Bose–Hubbard model on the trellis lattice at fixed chemical potential: moment bootstrap

Each site of the infinite trellis lattice (the 3.3.3.4.4 tiling, of ladders joined by zigzag bonds) holds any number of bosons, n = b†b. A site has 2 leg bonds, 1 rung bond and 2 zigzag bonds.
H = −Σ_leg (b_i†b_j + h.c.) − Σ_rung (b_i†b_j + h.c.) − Σ_zigzag (b_i†b_j + h.c.) + 5 Σ n_i(n_i − 1) − 6 Σ n_i.
Bound e, the lowest energy per site over all particle numbers.

Bounds and proved ranges are rounded outwards (lower ends down, upper ends up). Gaps come from the rounded bounds.

For a first lower bound, dropping (b_i − b_j)†(b_i − b_j) ≥ 0 from every bond leaves 5n(n − 1) − 11n on each site. For n = 0, 1, 2, … this convex function starts 0, −11, −12, −3, 16, so e ≥ −12.

Trial states give the upper bounds −8.711 from a mean-field product with ⟨n⟩ = 1.41 and |⟨b⟩| = 1.07; −8.780 from a product of clusters of 4 sites.

The bootstrap works with the moments of a large periodic lattice's ground state, which stays a ground state when averaged over the space group, complex conjugation and the global phase. Let 1 be a neighbour of site 0 across a leg bond, 2 be a neighbour across a rung bond and 3 be a neighbour across a zigzag bond, and average over the choices. Then
e = −6⟨n⟩ + 5⟨b†²b²⟩ − 2⟨b₀†b₁⟩ − ⟨b₀†b₂⟩ − 2⟨b₀†b₃⟩.
Minimizing this under constraints that the ground state obeys gives a lower bound. For any operators O, the matrix ⟨O†O′⟩ is positive (positivity), and ⟨[H, O]⟩ = 0 (stationarity). As no O can lower the energy, the matrix G(O, O′) = ½⟨O†[H, O′] + O′†[H, O]⟩ is positive too (stability). For example,
G(b, b) = 6⟨n⟩ − 10⟨b†²b²⟩ + 2⟨b₀†b₁⟩ + ⟨b₀†b₂⟩ + 2⟨b₀†b₃⟩
G(b†, b†) = −6 + 14⟨n⟩ + 10⟨b†²b²⟩ − 2⟨b₀†b₁⟩ − ⟨b₀†b₂⟩ − 2⟨b₀†b₃⟩
G(n, n) = 2⟨b₀†b₁⟩ + ⟨b₀†b₂⟩ + 2⟨b₀†b₃⟩
G(b², b²) = 2⟨b†²b²⟩ − 20⟨b†³b³⟩ + 4⟨b₀†²b₀b₁⟩ + 2⟨b₀†²b₀b₂⟩ + 4⟨b₀†²b₀b₃⟩
G(b†b², b†b²) = −4⟨b†²b²⟩ − 24⟨b†³b³⟩ − 10⟨b†⁴b⁴⟩ + 4⟨b₀†²b₀b₁⟩ + 2⟨b₀†²b₀b₂⟩ + 4⟨b₀†²b₀b₃⟩ + 2⟨b₀†³b₀²b₁⟩ + ⟨b₀†³b₀²b₂⟩ + 2⟨b₀†³b₀²b₃⟩
G(b†², b†²) = −4 + 112⟨n⟩ + 118⟨b†²b²⟩ + 20⟨b†³b³⟩ − 8⟨b₀†b₁⟩ − 4⟨b₀†b₂⟩ − 8⟨b₀†b₃⟩ − 4⟨b₀†²b₀b₁⟩ − 2⟨b₀†²b₀b₂⟩ − 4⟨b₀†²b₀b₃⟩
G(b, b†b²) = −4⟨b†²b²⟩ − 10⟨b†³b³⟩ + 2⟨b₀†²b₀b₁⟩ + ⟨b₀†²b₀b₂⟩ + 2⟨b₀†²b₀b₃⟩

The first rung is positivity for the operators 1, b₀², b₀³, and b, b† and n on site 0 and its 5 neighbours. Later rungs add stationarity and stability, which grow with the moments in use, and these groups of operators with their adjoints (not counting any that the first rung has):
hops (10 operators): b_i†b_j, n_j on bonds at site 0
far (20 operators): b within two steps
cubics (52 operators): b_i, n_i b_i, n_i b_j, b_i†b_j² on the hops' bonds
pairs (21 operators): b_i², b_i b_j there
quartics (31 operators): b_i†²b_i², b_i†²b_i b_j, n_i n_j there
integers: ⟨O†(n₀ − m)(n₀ − m − 1)O′⟩ is positive, for m = 0…3 and O of degree 2 or less
Each dual certificate is checked in interval arithmetic. Its residual is controlled by a priori bounds ⟨b†ᵏbᵏ⟩ ≤ 2.1, 2.4, 1.9, 1.8, … for k = 1, 2, …, which follow from G(bᵏ, bᵏ) ≥ 0.

Each row keeps the earlier constraints. Where there was a choice, the first column shows the gap that each candidate would leave, and the best was taken. Gaps to −8.780 are relative to the size of the best trial state's hopping energy, which is 5.72.
gap if added | added | moments | largest matrix | e ≥ | gap | seconds (other candidates excluded)
– | first rung | 17 | 7 | −12.801 | 70% | 0.03
– | stationarity and stability | 32 | 7 | −12.801 | 70% | 0.02
hops 15%, far 70%, cubics 18%, pairs 70%, quartics 48%, integers 56%* | hops | 204 | 17 | −9.625 | 15% | 0.09
far 15%, cubics 9.9%, pairs 11%, quartics 8.0%, integers 15% | quartics | 500 | 48 | −9.238 | 8.0% | 0.3
far 8.0%, cubics 7.4%, pairs 8.0%, integers 7.6% | cubics | 1339 | 48 | −9.201 | 7.4% | 3
far 5.8%, pairs 7.4%, integers 7.1% | far | 1755 | 48 | −9.113 | 5.8% | 8
pairs 5.8%, integers 5.6% | integers | 1755 | 48 | −9.103 | 5.6% | 6
– | pairs | 1755 | 48 | −9.099 | 5.6% | 9
The last rung has 185 stationarity equations. Its gap is 11% without stability, 8.4%* without quartics, 8.0% without hops, 7.6% without cubics, 7.1% without far, 5.8% without integers and still 5.6% without pairs or without stationarity. An asterisk means that the solver stalled short of the optimum, and the entry is the best that was certified with those constraints or some of them.

Some optimal moments of the first and last rungs follow. They are uncertified, and quantities at an optimum use their unrounded values. Extremizing a moment on the last rung, with the energy held below the best trial state's, proves a range for it. A dash marks a first-rung moment that isn't in e, or a range that wasn't calculated.
moment | first rung | last rung | proved range
⟨n⟩ | 1.60 | 1.43 | 1.30 to 1.54
⟨b†²b²⟩ | 0.96 | 1.07 | 0.80 to 1.31
⟨b₀†b₁⟩ | 1.60 | 1.17 | 0.92 to 1.28
⟨b₀†b₂⟩ | 1.600 | 1.168 | –
⟨b₀†b₃⟩ | 1.600 | 1.177 | –
⟨n₀n₁⟩ | – | 1.967 | –
⟨b†³b³⟩ | – | 0.332 | –
At the last optimum, G(b, b†b²)² ≤ G(b, b) G(b†b², b†b²) reads 1.33² ≤ 3.74 × 2.60. The density is strictly between 1 and 2, which excludes a Mott insulator of integer filling. In all, −9.099 ≤ e ≤ −8.780. Fitted to the last rung's moments, the operator A ≈ b₀ + 0.98n₀b₀ − 0.38 Σ_leg b_j − 0.39 Σ_rung b_j − 0.36 Σ_zigzag b_j + 0.058n₀ Σ_leg b_j + 0.045n₀ Σ_rung b_j + 0.064n₀ Σ_zigzag b_j − 0.11 Σ_leg n_j b_j − 0.14 Σ_rung n_j b_j − 0.072 Σ_zigzag n_j b_j has ⟨A†A⟩ = 0.00037 before rounding, against 1.4 for its first term alone, so its square is a nearly tight constraint.

With stationarity, stability, hops, quartics and cubics added, at other chemical potentials:
coefficient of Σ n | e ≥ | trial state's e | ⟨n⟩
−1 | −3.33 | −2.99 | 0.72 to 1.07
−7/2 | −5.94 | −5.56 | 0.98 to 1.33
−17/2 | −13.12 | −12.65 | 1.51 to 1.84
−11 | −17.68 | −17.18 | 1.77 to 2.10